An infinite flat honeycomb sheet of AlSb, with a cell of 8.2 bohr and model ions

The sheet has two axes of 8.2 bohr at 120°, and each cell holds Al at (1/3, 2/3, 0) and Sb at (2/3, 1/3, 0), given as two fractions of those axes and a height z in bohr. The atoms are clamped model ions, with Z = 3, r_c = 1.15 for Al, and Z = 5, r_c = 1.05 for Sb. They repel as point charges, and attract an electron by −Z[erf(2r/r_c + 2) + erf(2r/r_c − 2)]/2r. Electrons, N = 8 per cell, move in all of three-dimensional space with kinetic energy p²/2 and repulsion 1/r (atomic units). Bound the ground-state energy per cell, e, in the limit of large periodic supercells.

Bounds are rounded outwards (lower ones down, upper ones up). Gaps and percentages come from the printed numbers.

From below. Replace the repulsion by erf(r/s)/r with s = 1.9, which is smaller and has a positive Fourier transform. Its energy then lies above its tangent at any reference charge (Onsager). Neutralize each ion by Gaussian clouds ∝ exp(−r²/w²), with the charges Al 3 (w = 2.6); Sb 5 (w = 2). The electrons become independent, and a cloud of charge q adds q erf(r/√(w² + s²))/r to its ion's potential, which makes it short-ranged:

r | 0.6 | 1 | 2 | 4 | 5
Al | 0.60 | −0.050 | −0.54 | −0.059 | −0.017
Sb | 1.1 | −0.27 | −0.75 | −0.050 | −0.010

The constants per cell are −N/(s√π) = −2.376 for the electrons' self-energy, −5.366 for the clouds', and 0.760 from the leftover repulsions Σqq′ erfc(d/√(w² + w′² + s²))/d between sites at distance d. They come from these pairs, at unrounded d:

pair | d | number per cell | energy
Al–Sb | 4.734 | 3 | 0.735
Al–Al | 8.200 | 3 | 0.017
Sb–Sb | 8.200 | 3 | 0.006
Al–Sb | 9.469 | 3 | 0.002
others | – | – | 2×10⁻⁵

Neumann walls can only lower the levels, so cut space at a centred slab of thickness 12. Outside it the potential exceeds −0.0061, so nothing there lies below the Fermi level, −0.121. Each screened ion's potential is negative from the walls on, so adding its mirror images lowers the potential inside and makes it periodic. Those bands are certified with 1188 cosine and plane waves, where a Schur complement for the others costs 0.0020, and on 100 k-points, where concavity in k costs 0.010. With both allowances they sum to at least −2.242, and the occupied ones, with all but the farthest waves' part of that complement, are:

band | parity | near k = 0 | sampled range | electrons | energy
1 | even in z | −0.496 | −0.496 to −0.452 | 2 | −0.937
2 | even in z | −0.178 | −0.326 to −0.178 | 2 | −0.581
3 | even in z | −0.178 | −0.250 to −0.178 | 2 | −0.429
4 | odd in z | −0.174 | −0.174 to −0.121 | 2 | −0.284
The energies total −2.231. Concavity, the farthest waves and rounding take off another 0.011.

From above. Take Bloch orbitals that vanish on the walls (1091 waves, periodic parts frozen around each of 36 k-points). Confining the electric field to the slab can only raise its energy (Thomson), which bounds the electrostatics by an Ewald sum over mirror images, whose cores only repel. The freezing damps exchange at separation r by no more than a factor 1 − (r/23)², and what lies beyond is negative and dropped.

trial state | kinetic | ions and Hartree ≤ | exchange ≤ | e ≤ | time
unpolarized | 2.498 | −7.996 | −1.896 | −7.39 | 17 s

The lower bound depends on the clouds as follows, each with its own s. The sums list the three constants in the order above, and gaps are relative to the trial state's exchange energy.

clouds | s | constants + bands | e ≥ | gap to −7.39, over 1.896 | time
points (w = 0) | 2.7 | −1.672 − 7.105 + 0.125 − 1.528 | −10.18 | 147% | 4 s
Al 3 (w = 2.6); Sb 5 (w = 2) | 1.9 | −2.376 − 5.366 + 0.760 − 2.242 | −9.23 | 97% | 3 s
Al 1.6 (w = 2.3) + 1.4 (w = 2.9); Sb 5 (w = 2) | 1.9 | −2.376 − 5.375 + 0.761 − 2.234 | −9.23 | 97% | 3 s

At fixed clouds, s trades two losses, measured here in the best trial state: the dropped repulsion erfc(r/s)/r, mirror images included, and the energy of the density's fluctuations about its mean.

s | dropped repulsion | fluctuations | constants + bands | e ≥
0.85 | 0.157 | 3.55 | −5.310 − 6.121 + 0.466 − 0.510 | −11.48
1.3 | 0.371 | 1.85 | −3.472 − 5.833 + 0.561 − 0.990 | −9.74
1.9 | 0.797 | 0.958 | −2.376 − 5.366 + 0.760 − 2.242 | −9.23
2.4 | 1.26 | 0.615 | −1.881 − 4.959 + 0.994 − 3.572 | −9.42
2.8 | 1.69 | 0.453 | −1.612 − 4.643 + 1.228 − 4.742 | −9.77

The walls can also be moved in. The spreads are the electrons' uncertified rms z.

slab | potential outside ≥ | e ≥ (Neumann) | spread | e ≤ (Dirichlet) | spread
7 | −0.22 | −9.49 | some at the floor | −7.07 | 1.32
10 | −0.028 | −9.25 | 1.58 | −7.36 | 1.53
12 | −0.0061 | −9.23 | 1.56 | −7.39 | 1.58

So −9.23 ≤ e ≤ −7.39, a gap of 0.230 per electron. Per cell it is 97% of the trial exchange energy and 25% of the upper bound's size. Narrowing the slab to 7 costs 0.26 below and 0.32 above, and there the proved floor outside, which is not sharp, limits the Fermi level. At s = 1.9 the two losses make up 43.3% and 52.1% of the gap, and the band sum's allowances 0.7%, which leaves 3.9% for the rest.